5 to 104 fermions held together by an exponential well

N identical fermions move in the three-dimensional continuum at zero total momentum, with H = Σpᵢ²/2m + Σv(rᵢⱼ) over all pairs and v(r) = −4 exp(−r). Units are ħ = m = 1. They have three spin states. Bound the bottom E of the spectrum when these hold 2 + 2 + 1, 3 + 3 + 3, 9 + 9 + 9 or 35 + 35 + 34 particles.

Bounds are rounded outwards (lower ones down, upper ones up), with each boson energy in the summary rounded up. Gaps come from the printed numbers.

Pairs. At zero total momentum H is the sum over pairs of ap² + v with a = 2/N (Hall–Post), so an even pair is above that operator's lowest even level, and an odd pair above its lowest odd one (0 if there is none). Even pairs outnumber odd ones by at most Σ(column − row) over the Young diagram whose columns are the spin populations.
Stars. H is also half the sum, over each choice of a central particle, of the others moving independently around it in ap² + v with a = 1/(N − 1) (Lévy-Leblond). They must fill its levels by Pauli's rule. Let Fₙ be the sum of the lowest n states; labels such as 1p count the levels within a partial wave. A spin state with n particles then contributes [(N − n)Fₙ + nFₙ₋₁]/2.
Upper bounds come from determinants of oscillator orbitals, the lowest being exp(−r²/2s), filled in the order x, y, z, xx, xy, xz, yy, …. With Q quanta, their internal kinetic energy is (Q + (3/2)(N − 1))/2s, and their potential energy is a sum of Talmi integrals Iₖ, the means of v in the densities r²ᵏ exp(−r²/2s). As v is concave in r², any tangent α + λr² lies above it, and that solvable problem bounds E from the same side (envelope theory).

N = 2 + 2 + 1. At a = 2/5 the even and odd levels are at least −0.8730 and −0.1337. The diagram gives 2, so at least 4 of the 10 pairs are odd, and E ≥ 6 × (−0.8730) + 4 × (−0.1337) ≥ −5.773. At a = 1/4 the lowest states are at or above −1.1805 (1s) and −0.3995 (1p ×3), so E ≥ 3 F₂ + 4 F₁ = 3 × (−1.5800) + 4 × (−1.1805) ≥ −9.462. The determinant has Q = 2 and ⟨H⟩ = 4/s + (23/4)I₀ + (7/2)I₁ + (3/4)I₂. At s = 0.641, I₀, I₁, … ≈ −1.27354, −0.839217, −0.599347, so ⟨H⟩ ≈ 6.2402 − 10.7096 and E ≤ −4.469. The tangent at r = 1.56 has α ≈ −1.49617 and λ ≈ 0.269405, so E ≤ 10α + 8√(10λ) ≤ −1.830.

N = 3 + 3 + 3. At a = 2/9 the even and odd levels are at least −1.257 and −0.475. The diagram gives 0, so at least 18 of the 36 pairs are odd, and E ≥ 18 × (−1.257) + 18 × (−0.475) ≥ −31.18. At a = 1/8 the lowest states are at or above −1.620 (1s) and −0.861 (1p ×3), so E ≥ 9 F₃ + 4.5 F₂ = 9 × (−3.342) + 4.5 × (−2.481) ≥ −41.25. The determinant has Q = 6 and ⟨H⟩ = 9/s + 15I₀ + 15I₁ + 6I₂. At s = 0.375, I₀, I₁, … ≈ −1.63003, −1.18256, −0.913271, so ⟨H⟩ ≈ 24.000 − 47.668 and E ≤ −23.66. The tangent at r = 1.25 has α ≈ −1.8623 and λ ≈ 0.45841, so E ≤ 36α + 18√(18λ) ≤ −15.33.

N = 9 + 9 + 9. At a = 2/27 the even and odd levels are at least −1.927 and −1.218. The diagram gives −81, so at least 216 of the 351 pairs are odd, and E ≥ 135 × (−1.927) + 216 × (−1.218) ≥ −523.3. At a = 1/26 the lowest states are at or above −2.271 (1s), −1.643 (1p ×3), −1.309 (2s) and −1.166 (1d ×5), so E ≥ 27 F₉ + 13.5 F₈ = 27 × (−13.173) + 13.5 × (−12.007) ≥ −517.8. The determinant has Q = 39 and ⟨H⟩ = 39/s + (309/4)I₀ + (633/4)I₁ + (39/4)I₂ + (297/4)I₃ + (63/2)I₄. At s = 0.163, I₀, I₁, … ≈ −2.176, −1.759, −1.482, −1.280, −1.123, so ⟨H⟩ ≈ 239.3 − 591.3 and E ≤ −352.0. The tangent at r = 0.954 has α ≈ −2.27574 and λ ≈ 0.807541, so E ≤ 351α + 78√(54λ) ≤ −283.7.

N = 35 + 35 + 34. At a = 1/52 the even and odd levels are at least −2.586 and −2.048. The diagram gives −1648, so at least 3502 of the 5356 pairs are odd, and E ≥ 1854 × (−2.586) + 3502 × (−2.048) ≥ −11967. At a = 1/103 the lowest states are at or above −2.848 (1s), −2.395 (1p ×3), −2.120 (2s), −2.029 (1d ×5), −1.815 (2p ×3), −1.719 (1f ×7), −1.607 (3s), −1.547 (2d ×5) and −1.451 (1g ×9), so E ≥ 69 F₃₅ + 70 F₃₄ + 17 F₃₃ = 69 × (−62.177) + 70 × (−60.726) + 17 × (−59.275) ≥ −9549. The determinant has Q = 311 and ⟨H⟩ = 232.75/s + ⟨V⟩. At s = 0.0664, ⟨H⟩ ≈ 3505 − 10782 and E ≤ −7277. The tangent at r = 0.745 has α ≈ −2.606 and λ ≈ 1.274, so E ≤ 5356α + 465.5√(208λ) ≤ −6380.

Summary. The first bound puts every pair in the even level. The gap is between the best lower bound and the upper one, relative to the size of the lower bound.
N | no Pauli rule | parity | stars | upper bound | gap
2 + 2 + 1 | −8.730 | −5.773 | −9.462 | −4.469 | 23% (parity)
3 + 3 + 3 | −45.26 | −31.18 | −41.25 | −23.66 | 24% (parity)
9 + 9 + 9 | −676.4 | −523.3 | −517.8 | −352.0 | 32% (stars)
35 + 35 + 34 | −13851 | −11967 | −9549 | −7277 | 24% (stars)
Subtracting the energy of a Gaussian state of as many bosons proves that antisymmetry costs at least −5.773 + 8.410 = 2.637 for N = 5, −31.18 + 44.41 = 13.23 for N = 9, −517.8 + 671.4 = 153.6 for N = 27 and −9549 + 13812 = 4263 for N = 104.